Sums of squares for the gap of a 6-state chain with a matrix-product ground state

On an infinite chain with the states |0⟩, |1⟩, |2⟩, |3⟩, |4⟩, |5⟩, Ω has amplitudes ⋯A(s₁)A(s₂)⋯, where
A(0) = [[1,0,0], [0,1,0], [0,0,1]]
A(1) = [[2,0,0], [0,0,0], [0,0,1]]
A(2) = [[0,2,0], [0,0,1], [0,0,0]]
A(3) = [[0,0,1], [0,0,0], [0,0,0]]
A(4) = [[0,0,0], [0,0,0], [2,0,0]]
A(5) = [[0,0,0], [1,0,0], [0,1,0]]
In H = Σhᵢ, each h = P₁ + 2P₂ + 3P₃ + 2P₄ + 2P₅ + 2P₆ acts on 2 adjacent sites. The P's project on the spans of these orthogonal vectors (squared norms in brackets):
P₁: φ₁ = |23⟩ (1); φ₂ = |32⟩ (1); φ₃ = |33⟩ (1); φ₄ = |44⟩ (1); φ₅ = |45⟩ (1); φ₆ = |54⟩ (1)
P₂: φ₇ = |01⟩ − |10⟩ (2); φ₈ = 2|00⟩ − |11⟩ + |34⟩ − |52⟩ (7); φ₉ = |01⟩ + |10⟩ − |11⟩ + 2|25⟩ − 2|34⟩ − |52⟩ (12); φ₁₀ = 2|01⟩ + 2|10⟩ − |11⟩ − 2|25⟩ − 2|43⟩ + |52⟩ (18); φ₁₁ = 24|00⟩ − 7|01⟩ − 7|10⟩ + 23|11⟩ − 14|25⟩ − 30|34⟩ − 14|43⟩ − 5|52⟩ (2520)
P₃: φ₁₂ = |02⟩ − |20⟩ (2); φ₁₃ = |21⟩ − |53⟩ (2); φ₁₄ = |02⟩ − |12⟩ + |20⟩ − |21⟩ − |53⟩ (5); φ₁₅ = |02⟩ + 4|12⟩ + |20⟩ − |21⟩ − 20|35⟩ − |53⟩ (420)
P₄: φ₁₆ = |03⟩ − |30⟩ (2); φ₁₇ = |13⟩ − |22⟩ (2); φ₁₈ = |03⟩ + |30⟩ − 2|31⟩ (6); φ₁₉ = 4|03⟩ − 3|13⟩ − 3|22⟩ + 4|30⟩ + 4|31⟩ (66)
P₅: φ₂₀ = |04⟩ − |14⟩ (2); φ₂₁ = |04⟩ + |14⟩ − |41⟩ (3); φ₂₂ = |40⟩ − 2|55⟩ (5); φ₂₃ = 5|04⟩ + 5|14⟩ − 24|40⟩ + 10|41⟩ − 12|55⟩ (870)
P₆: φ₂₄ = |05⟩ − |50⟩ (2); φ₂₅ = |24⟩ − |51⟩ (2); φ₂₆ = 2|05⟩ − |24⟩ − |42⟩ + 2|50⟩ − |51⟩ (11); φ₂₇ = 2|05⟩ − 44|15⟩ − |24⟩ + 10|42⟩ + 2|50⟩ − |51⟩ (2046)
Bound the bulk gap Δ.

All bounds are rounded outwards (lower ones down, upper ones up). The percentage width comes from the printed bounds, as does the percentage after “at least”, which is rounded down.

The entries of A(s₁)A(s₂) give the 2-site states that occur in Ω:
(1,1): |00⟩ + 2|01⟩ + 2|10⟩ + 4|11⟩ + 2|25⟩ + 2|34⟩
(1,2): 2|02⟩ + 4|12⟩ + 2|20⟩ + |35⟩
(1,3): |03⟩ + 2|13⟩ + 2|22⟩ + |30⟩ + |31⟩
(2,1): |05⟩ + 2|24⟩ + |50⟩ + 2|51⟩
(2,2): |00⟩ + |25⟩ + 2|52⟩
(2,3): |02⟩ + |20⟩ + |21⟩ + |53⟩
(3,1): 2|04⟩ + 2|14⟩ + 2|40⟩ + 4|41⟩ + |55⟩
(3,2): |05⟩ + |15⟩ + 4|42⟩ + |50⟩
(3,3): |00⟩ + |01⟩ + |10⟩ + |11⟩ + 2|43⟩ + |52⟩
They span 9 of 36 dimensions. Products of length 2 span all 3×3 matrices and 3 sites have exactly 9 zero-energy states. So on any longer stretch those differ only by their end indices, and Ω is the infinite chain's only one.

The transfer map E(X) = ΣA(s)XA(s)ᵀ is [[5,4,1], [1,1,1], [4,1,2]] on X₁₁,X₂₂,X₃₃, [[1,2], [1,1]] on X₁₂,X₂₃ (likewise transposed) and 3 on X₁₃ (likewise transposed). From (x − 3)²(x² − 2x − 1)²(x³ − 8x² + 8x − 10) = 0 its top eigenvalue is λ = 7.068, with left eigenvector L = diag(1, 0.7149, 0.3384) and right R = diag(1, 0.3048, 0.8493). The next in modulus is 3, so the correlation length is 1.17.

Upper bound. Superpose, with phases zˣ = e^(ikx), the states in which site x has B in place of A, where B(0) = e₁₃, B(1) = e₁₃, B(2) = 0, B(3) = 0, B(4) = 3e₁₁, B(5) = e₁₂ in matrix units eᵢⱼ. A term of H feels only the copies with B under it, and each φ with N ≠ 0 contributes (from unrounded λ, L and R, here and below):
φ | N = ⟨φ|BA + zAB⟩ | weight × tr(N†LNR)/‖φ‖²
φ₄ | 6ze₃₁ | 12.181
φ₅ | 2ze₃₂ | 0.41246
φ₆ | 3ze₂₁ | 6.4342
φ₇ | −ze₁₃ | 0.84934
φ₉ | ze₁₃ | 0.14156
φ₁₀ | (−2+4z)e₁₃ | 1.8874 − 1.5099 cos k
φ₁₁ | (−14+49z)e₁₃ | 1.7506 − 0.92484 cos k
φ₂₀ | −3ze₁₁ | 9.0000
φ₂₁ | (−2+9z)e₁₁ − 2ze₃₃ | 57.433 − 24.000 cos k
φ₂₂ | e₁₁ − 2ze₂₂ + 2ze₃₃ | 1.2084
φ₂₃ | (−4+45z)e₁₁ − 12ze₂₂ − 28ze₃₃ | 5.2820 − 0.82759 cos k
φ₂₄ | ze₁₂ − ze₂₃ | 0.91196
φ₂₅ | −ze₂₃ | 0.60721
φ₂₆ | (−2+2z)e₁₂ + ze₂₃ | 0.55368 − 0.44328 cos k
φ₂₇ | (20−86z)e₁₂ + ze₂₃ | 2.3230 − 1.0248 cos k
The sum 100.9758 − 28.73041 cos k, over λ²tr(LR) = 75.20476, is the energy per site: 0.9606 at k = 0. Copies 0,1,2,3 sites apart overlap by 1.03, 0.319, 0.136, 0.0575, and the Fourier sum of all overlaps is the squared norm per site, 2.144. So Δ ≤ 0.449. The single mode Σₓe^(ikx)(Oₓ − ⟨O⟩)Ω with O = |4⟩⟨1| and k = 0 gives 0.794. Optimizing B on 1, 2 sites (45, 270 parameters, 0.1 s) gives Δ ≤ 0.420, 0.410 at k = 0.

Lower bounds. Let εₘ be the least nonzero level of m consecutive terms with open ends. Terms more than 1 apart commute, so their products are ≥ 0, and ‖h‖ ≤ 3. Squaring the block and adding its translates, as Knabe did, then gives Δ ≥ (mεₘ − 3)/(m − 1), which no length below makes positive. More flexibly, a semidefinite program makes Σᵢⱼhᵢhⱼ/(m − |i − j|) − γΣhᵢ/m + Y⊗1 − 1⊗Y ≥ 0 on the block, where Y acts on the excited states of m − 1 terms, within each class of strings that they connect. Over all translates Y cancels and only distant products are missing, so H² ≥ γH and Δ ≥ γ.
m | largest matrix | εₘ ≥ | unknowns in Y | γ | seconds
2 | 38 | 0.4816 | 61 | fails (≈ −0.15) | 0.07
3 | 196 | 0.4324 | 2678 | 0.368 | 8

What mattered at m = 3. Each version of that inequality is limited by a worst block state (uncertified), whose products at distance 0, 1, … add up to about the best γ, in units of its energy. With Y = 0 it has 27, 50, 23% of its energy on successive terms, whereas Y forces equal shares.
version | % of its energy in the leading parts of h | products by distance | γ
Y = 0 | P₆: 32, P₃: 21, P₁: 18, P₂: 15, the rest: 14 | 2.037, −2.289, 0.035 | none
no products beyond distance 1 | P₁: 26, P₄: 25, P₃: 23, P₂: 12, the rest: 14 | 1.9673, −1.8737 | 0.0935
full | P₆: 30, P₁: 22, P₄: 16, P₃: 13, the rest: 19 | 1.918, −1.623, 0.074 | 0.368
The best trial state puts 14, 10, 7, <1, 13, 56% of its energy in P₁, P₂, P₃, P₄, P₅, P₆.

So 0.368 ≤ Δ ≤ 0.410, a width of 10% of the upper bound. The level ε₃ exceeds Δ by at least 5.4%. A ring of 5 sites has gap 0.387 (uncertified).